Levels of a rounded cone, bounded by its classical partition function

In the continuum in three dimensions, H = −∇² + V(r) (ħ = 1, mass ½), with V(r) = 5√(1 + r²). Bound the lowest level E for ℓ = 0, 1, 2, 4, 5, 6 and 7, from integrals of the Boltzmann factor e^(−tV). Errors, in brackets, are relative to the kinetic energy.

Bounds are rounded outwards (lower ones down, upper ones up). Errors come from the printed numbers, unless stated otherwise.

Dividing out r^ℓ makes each of these levels a ground state in D = 3 + 2ℓ dimensions. There the classical partition function is Z = cJ/t^(D/2), with J = ∫r^(D−1) e^(−tV) dr and c = 2^(1−D)/Γ(D/2). Golden–Thompson gives e^(−tE) ≤ Z for every t (Symanzik's bound). One can instead bound the kinetic energy by the density's entropy (log-Sobolev), and then use Gibbs' variational principle. That raises the bound to E ≥ (D ln(e/2) − ln Z)/t, which is exact for an oscillator. For comparison, Hardy's inequality gives E ≥ min[V + 0.25(D − 2)²/r²]. From above, ψ = e^(−tV/2) has the energy ⟨V⟩ + 0.25t²⟨V′²⟩, where V′ = 5r/√(1 + r²). Integrals are enclosed in interval arithmetic, and errors are measured from the middle of a validated node count's interval.

For ℓ = 0, D = 3, c = 1/(2√π) and 9.1299 < E < 9.1300, with a kinetic energy near 1.85.
- Hardy's inequality gives the minimum of V + 0.25/r², at r ≈ 0.58, so E ≥ 6.52 (141%).
- Symanzik, at t = 1.1: J ≈ 0.0005426 and ln Z ≈ −8.928, so E ≥ 8.11 (55%).
- Log-Sobolev, at t = 0.82: J ≈ 0.0037591, so tE is at least about 0.9206 + 6.5514, and E ≥ 9.112 (0.97%). Numerically, Gibbs' step causes 78% of the unrounded error.
- The trial state, at t = 0.82: ⟨V⟩ ≈ 7.2713 and ⟨V′²⟩ ≈ 11.3971, so E ≤ 9.188 (3.1%).

The log-Sobolev bound in the other sectors:
ℓ | c | t | J | ln Z | lower
1 | 1/(12√π) | 0.88 | 0.0027422 | −8.6367 | 11.557 (1.0%)
2 | 1/(120√π) | 0.94 | 0.0033151 | −10.8526 | 13.830 (0.96%)
4 | 1/(30240√π) | 1.04 | 0.014596 | −15.3320 | 17.987 (0.85%)
5 | 1/(665280√π) | 1.1 | 0.036254 | −17.9170 | 19.914 (0.82%)
6 | 1/(17297280√π) | 1.12 | 0.18501 | −19.7757 | 21.766 (0.73%)
7 | 1/(518918400√π) | 1.16 | 0.82059 | −22.0989 | 23.547 (0.68%)

The other two lower bounds, the trial state's upper bound, and the true level with its uncertified kinetic energy:
ℓ | Hardy | Symanzik | trial state | E between | ⟨T⟩
1 | 9.28 (81%) | 10.00 (55%) | 11.679 (3.3%) | 11.5860 and 11.5861 | 2.86
2 | 11.77 (56%) | 11.78 (55%) | 13.99 (3.3%) | 13.8661 and 13.8662 | 3.76
4 | 16.22 (34%) | 15.07 (56%) | 18.19 (3.0%) | 18.0323 and 18.0324 | 5.33
5 | 18.24 (29%) | 16.60 (56%) | 20.13 (2.8%) | 19.9636 and 19.9637 | 6.04
6 | 20.17 (25%) | 18.08 (56%) | 21.99 (2.6%) | 21.8147 and 21.8148 | 6.70
7 | 22.02 (21%) | 19.50 (56%) | 23.77 (2.4%) | 23.5967 and 23.5968 | 7.34

Hardy beats Symanzik for ℓ = 4, 5, 6 and 7, but never beats log-Sobolev here.